An electron in a hard sphere with an electric field

In atomic units and without spin, H = ½p² + 10z in the continuum ball r < 1, with ψ = 0 at its wall. Enclose E, the lowest level with L_z = 0. Levels are counted within that sector.

Bounds are rounded outwards (lower ones and floors down, upper ones up). Gaps come from the printed numbers.

Split off U = 10z, which is at least −10 in the ball. The rest separates, and local energies bound its first levels:
level | orbital | at least | with U = −10
1 | 1s | 4.93 | −5.07
2 | 2p | 10.09 | 0.09
3 | 3d | 16.60 | 6.60
4 | 2s | 19.73 | 9.73
5 | 4f | 24.41 | 14.41

Try f = (1 − r)Y(0, 0), where Y(ℓ, m) are normalized spherical harmonics with Condon–Shortley signs.
  zY(0, 0) = r[(√3/3)Y(1, 0)], and ⟨r⟩ = 1/2.
With ⟨½p²⟩ = 5, E ≤ 5, and the variance is 14.52. Temple's bound E ≥ ⟨H⟩ − variance/(ρ − ⟨H⟩) needs a floor ρ under level 2 but above ⟨H⟩, and 0.09 is too low.

To raise it, replace U by sU − 10(1 − s), so that every level rises with s. A floor ρ for one level then stays valid at larger s. There, each negative root of (H − ρ)v = μ(H − ρ)²v in a basis gives a floor ρ + 1/μ for one of the levels below (Lehmann). With 105 polynomials, and each s chosen beforehand from their Ritz values:
s | floor used | new floors, from level 1 | seconds, given the matrices
0.45 | 14.41 for level 5 | −0.93, 4.58, 11.09, 14.15 | 0.008
0.7 | 14.15 for level 4 | 1.09, 7.03, 13.57 | 0.006
1 | 13.57 for level 3 | 3.31, 9.90 | 0.006
With ρ = 9.90 as the floor for level 2, the single function f gives about 5.000 − 14.52/4.9, so E ≥ 2.0. Two orthogonal functions, each normalized, do better:
function | row of H | row of H² | coefficient
(1 − r)Y(0, 0) | 5.00, 3.09 | 39.52, 48.61 | 5
r(1 − r)Y(1, 0) | 3.09, 10.50 | 48.61, 165.00 | −1
That mixture has ⟨H⟩ ≈ 104.6/26 ≈ 4.02, ⟨H²⟩ ≈ 666.9/26 ≈ 25.65 and variance 9.49, so 2.4 ≤ E ≤ 4.1.

Lehmann's lower bound is Temple's for the best mixture. Here it and Ritz's upper bound use polynomials in r, x, y and z that vanish at the wall, and Δ ≈ 6.60 is the distance to level 2.
degree | functions | Lehmann from 9.90 | Ritz | gap/Δ | seconds, given the matrices
1 | 1 | 2.0 | 5.1 | 0.47 | 0.004
2 | 3 | 2.4 | 3.6 | 0.18 | 0.005
3 | 6 | 3.263 | 3.360 | 0.015 | 0.005
4 | 10 | 3.3086 | 3.3139 | 8.0e-4 | 0.006
5 | 15 | 3.31056 | 3.31142 | 1.3e-4 | 0.005
7 | 28 | 3.3112698 | 3.3112750 | 7.9e-7 | 0.005
The first floor, 0.09, is below E itself.

The best function has ⟨z⟩ ≈ −0.295 (f has 0), and its largest weights are 0.7708 on Y(0, 0), 0.2152 on Y(1, 0), 0.0136 on Y(2, 0), 3.7e-4 on Y(3, 0) and 5.2e-6 on Y(4, 0) (uncertified).

Scaling the applied field:
factor | steps in s | level 2's floor before | after | lower | upper
0.1 | 1 | 9.09 | 10.09 | 4.9166 | 4.9167
0.3 | 1 | 7.09 | 10.09 | 4.7732 | 4.7733
0.7 | 2 | 3.09 | 10.03 | 4.0974 | 4.0975
1 | 3 | 0.09 | 9.90 | 3.3112 | 3.3113
1.3 | 3 | −2.91 | 9.67 | 2.3423 | 2.3424